A strict-correlation bound on the ground state of three electrons hopping on 11 sites of a square lattice

A finite lattice model has three spin-½ electrons, at most two per site. The sites are A (0,0), B (1,0), C (2,0), D (3,0), E (0,1), F (1,1), G (2,1), H (3,1), J (0,2), K (3,2), L (4,2):

  A B C D
  E F G H
  J     K L

The Coulomb pair energy 60/r is rounded to w = 60, 42, 30, 27, 21, 20, 19, 17, 15, 15, 13 at squared distances r² = 1, 2, 4, 5, 8, 9, 10, 13, 16, 17, 20. A pair on one site has w = 90. An attraction −w to each of A and F (−90 on the site itself) gives the rounded site energies v = A −132, B −120, C −72, D −47, E −120, F −132, G −87, H −49, J −72, K −44, L −32. With n_i counting the particles on site i, the Hamiltonian is Ĥ = T + Σ v_i n_i + W, where W is the total repulsion and T hops with amplitude −t = −10 along the bonds AB, AE, BC, BF, CD, CG, DH, EF, EJ, FG, GH, HK, KL. E₀ is its lowest eigenvalue.

Bounds are rounded outwards (lower ones down, upper ones up). Gaps come from the printed numbers.

The pair energies are
   A  B  C  D  E  F  G  H  J  K  L
A 90 60 30 20 60 42 27 19 30 17 13
B    90 60 30 42 60 42 27 27 21 17
C       90 60 27 42 60 42 21 27 21
D          90 19 27 42 60 17 30 27
E             90 60 30 20 60 19 15
F                90 60 30 42 27 19
G                   90 60 27 42 27
H                      90 19 60 42
J                         90 20 15
K                            90 60
L                               90

Upper bounds. Without hopping, a best configuration (list of occupied sites) is AAF, with repulsion 90 + 42 + 42 = 174 and site energy −396, so E₀ ≤ −222. A trial vector from diagonalizing 605 states of least |S_z| gives E₀ ≤ −268.88, with ⟨n⟩ = A 0.91, B 0.28, C 0.12, D 0.05, E 0.41, F 0.66, G 0.39, H 0.11, J 0.03, K 0.02, L 0.002 (rounding makes them total 2.98). Gaps are relative to the 46.88 that hopping gains.

Lower bounds. For any potential u, Ĥ = (T + Σ (v_i + u_i) n_i) + (W − Σ u_i n_i). The first part describes free fermions, and is at least the sum of its lowest filled levels, which are rounded down here. The second is classical, and is at least its minimum over the 275 configurations.
1. Take u = 0. The filled levels sum to −2·148.06 − 133.11 = −429.23. The classical minimum is 57, at CJL. So E₀ ≥ −372.23 (gap 220%).
2. Take u = −v, which leaves bare hopping. The filled levels sum to −2·26.82 − 18.91 = −72.55. The classical minimum is 174 − 396 = −222, at AAF (tied with 11 others). So E₀ ≥ −294.55 (gap 55%).
3. Take the mean field of the trial occupations, Σ_{j≠i} w_ij ⟨n_j⟩ + 45⟨n_i⟩, rounded and shifted: u = (73, 97, 65, 30, 89, 88, 67, 35, 49, 20, 0). The filled levels sum to −2·66.51 − 52.15 = −185.17. The classical minimum is 114 − 253 = −139, at BEG. So E₀ ≥ −324.17 (gap 118%).
4. Maximize over u, which is Kohn–Sham theory with the strictly correlated functional, and round: u = (83, 80, 40, 15, 79.5, 85, 48.5, 17, 40, 12, 0). The filled levels sum to −2·67.96 − 56.13 = −192.05. The classical minimum is 114 − 208 = −94, at ACF (tied with ADF, AEG, AFH, AFJ, AFK, AFL and BEG). So E₀ ≥ −286.05 (gap 37%).

Before u is rounded, mixtures of the free ground states and of the classical minima share one density, A 0.63, B 0.37, C 0.20, D 0.11, E 0.41, F 0.59, G 0.41, H 0.19, J 0.04, K 0.04, L 0.01 (uncertified). The determinant of the filled levels is itself a trial state, with energy at most −256.2. The gap of 17.17 has two sources: the trial vector lies 5.67 above step 4's sum of levels and 11.50 above its classical minimum. Eight of the vector's likeliest configurations are
configuration | repulsion W | Σu | W − Σu above its minimum | probability
AFG | 42 + 27 + 60 = 129 | 216.5 | 6.5 | 0.110
AEG | 60 + 27 + 30 = 117 | 211 | 0 | 0.105
AEF | 60 + 42 + 60 = 162 | 247.5 | 8.5 | 0.076
ABF | 60 + 42 + 60 = 162 | 248 | 8 | 0.073
AFF | 42 + 42 + 90 = 174 | 253 | 15 | 0.066
ACF | 30 + 42 + 42 = 114 | 208 | 0 | 0.057
ABG | 60 + 27 + 42 = 129 | 211.5 | 11.5 | 0.047
AFH | 42 + 19 + 30 = 91 | 185 | 0 | 0.045

Changing the hopping, with u optimized anew and each gap relative to that hopping's gain:
t | E₀ ≥, with u = 0 | E₀ ≥, best u | E₀ ≤ | gap
1 | −339.7 | −228.04 | −225.50 | 73%
3 | −344.3 | −240.12 | −233.56 | 57%
10 | −372.3 | −286.05 | −268.88 | 37%
30 | −477.7 | −422.66 | −397.48 | 14%
100 | −958.6 | −916.56 | −890.72 | 3.9%